Glauber dynamics of the Ising model with mixed couplings in a field on the sawtooth chain

Every site of the sawtooth chain (each base site has 2 base bonds and 2 slanted bonds; each tip site has 2 slanted bonds) has a spin + or −. A configuration's weight has a factor 1/4 per base bond with equal spins, 3/2 per slanted bond with equal spins and 3 per +. At rate 1 each site is redrawn given the rest. Bound the generator's least nonzero decay rate Δ, for all large periodic systems whose length is a multiple of 6 cells.

All bounds and ranges are rounded outwards (lower limits down, upper ones up). The percentage width comes from the printed bounds.

Dobrushin's bound. A one-site difference between two coupled copies heals at rate 1. It spreads to a neighbour no faster than its influence, the total variation by which it changes that neighbour's law. So Δ ≥ 1 − Σ influence. Throughout, outside neighbours are treated as independent, even if shared or adjacent, which only adds cases. A site's law, as one neighbour (the partner) changes, with one row for each value of its odds:
other neighbours | odds +:− without the partner | P(+) if the partner is +, − | influence
base site, base bond (largest only):
base +, slanted ++ | 27:16 | 27/91, 27/31 | 1620/2821
base +, slanted +− | 3:4 | 3/19, 3/4 | 45/76
base +, slanted −− | 1:3 | 1/13, 4/7 | 45/91
base −, slanted +− | 12:1 | 3/4, 48/49 | 45/196
base −, slanted −− | 16:3 | 4/7, 64/67 | 180/469
base site, slanted bond (largest only):
base ++, slanted + | 9:32 | 27/91, 3/19 | 240/1729
base ++, slanted − | 1:8 | 3/19, 1/13 | 20/247
base +−, slanted + | 9:2 | 27/31, 3/4 | 15/124
base +−, slanted − | 2:1 | 3/4, 4/7 | 5/28
base −−, slanted − | 32:1 | 48/49, 64/67 | 80/3283
tip site, slanted bond:
slanted + | 9:2 | 27/31, 3/4 | 15/124
slanted − | 2:1 | 3/4, 4/7 | 5/28
Here weighting base and tip sites 7:2 multiplies each term by the neighbour's weight over the site's, and 1 − max(2·45/76 + (4/7)·5/28, 7·5/28) is about −0.29, so it fails.

Pairs. Minus the generator is a sum H of projectors hₓ = 1 − (conditional average over site x), which commute unless adjacent, so H² ≥ H + Σ{h,h′} over bonds. Also {h,h′} ≥ −c(th + h′/t) for any t > 0, with c the two sites' maximal correlation given the rest. The largest distinct values:
bond | their odds without each other | joint weights | c²
base | 3:4, 3:4 | [[9,48], [48,16]] | 2160²/(57·64·57·64) = 2025/5776
slanted | 2:1, 2:1 | [[12,4], [4,3]] | 20²/(16·7·16·7) = 25/784
So the largest c on each bond equals the largest influence, and this gains nothing on Dobrushin.

Clusters. A semidefinite program shares the products in H² among the bonds and the connected sets of k sites, so that each set's Σb{h,h′} + Σah is ≥ 0 for every boundary. Then Δ ≥ 1 − Σa, summed over the sets that contain a site.
k | shapes | boundary cases | Δ ≥ (each a constant) | Δ ≥ (each a depends on the neighbours) | unknowns in the latter | seconds
2 | 2 | 33 | fails (≈ −0.28) | none | 28 | 0.03
3 | 4 | 163 | fails (≈ −0.021) | 0.141 | 122 | 0.4
4 | 5 | 448 | 0.0558 | 0.160 | 230 | 5
Without the positive products of non-neighbours, k = 4 gives 0.108.

Upper bound. Δ ≤ ⟨H²⟩/⟨H⟩ for any test function. Take Σεₓuₓ, with u = 1, −1 on +, − and ε having phases in multiples of π/3 whose differences have mean cosine −1 on base bonds and 0 on slanted bonds (averaging over the pattern's symmetric images gives every such bond that mean), of size 4:1 on base and tip sites. With dₓ = hₓuₓ, the ratio is 1 + 2Σ_bonds Re(ε*ε′)⟨dd′⟩/Σ_sites |ε|²⟨d²⟩. Each average lies between its extremes over all boundary conditions of a surrounding patch:
patch | ⟨d²⟩ base | ⟨d²⟩ tip | ⟨dd′⟩ base | ⟨dd′⟩ slanted | Δ ≤
7 sites (0.02 s) | 0.318 to 0.667 | 0.622 to 0.725 | 0.119 to 0.329 | −0.0878 to −0.0438 | 0.666
10 sites (0.03 s) | 0.406 to 0.626 | 0.644 to 0.712 | 0.137 to 0.275 | −0.0804 to −0.0562 | 0.592
14 sites (0.05 s) | 0.456 to 0.571 | 0.667 to 0.701 | 0.169 to 0.238 | −0.0752 to −0.0624 | 0.451
20 sites (1 s) | 0.5 to 0.542 | 0.678 to 0.69 | 0.188 to 0.212 | −0.0722 to −0.0673 | 0.358
Per cell, the last is 1 + (−32·0.188)/(16·0.542 + 0.69). So 0.160 ≤ Δ ≤ 0.358, a width of 55% of the upper bound.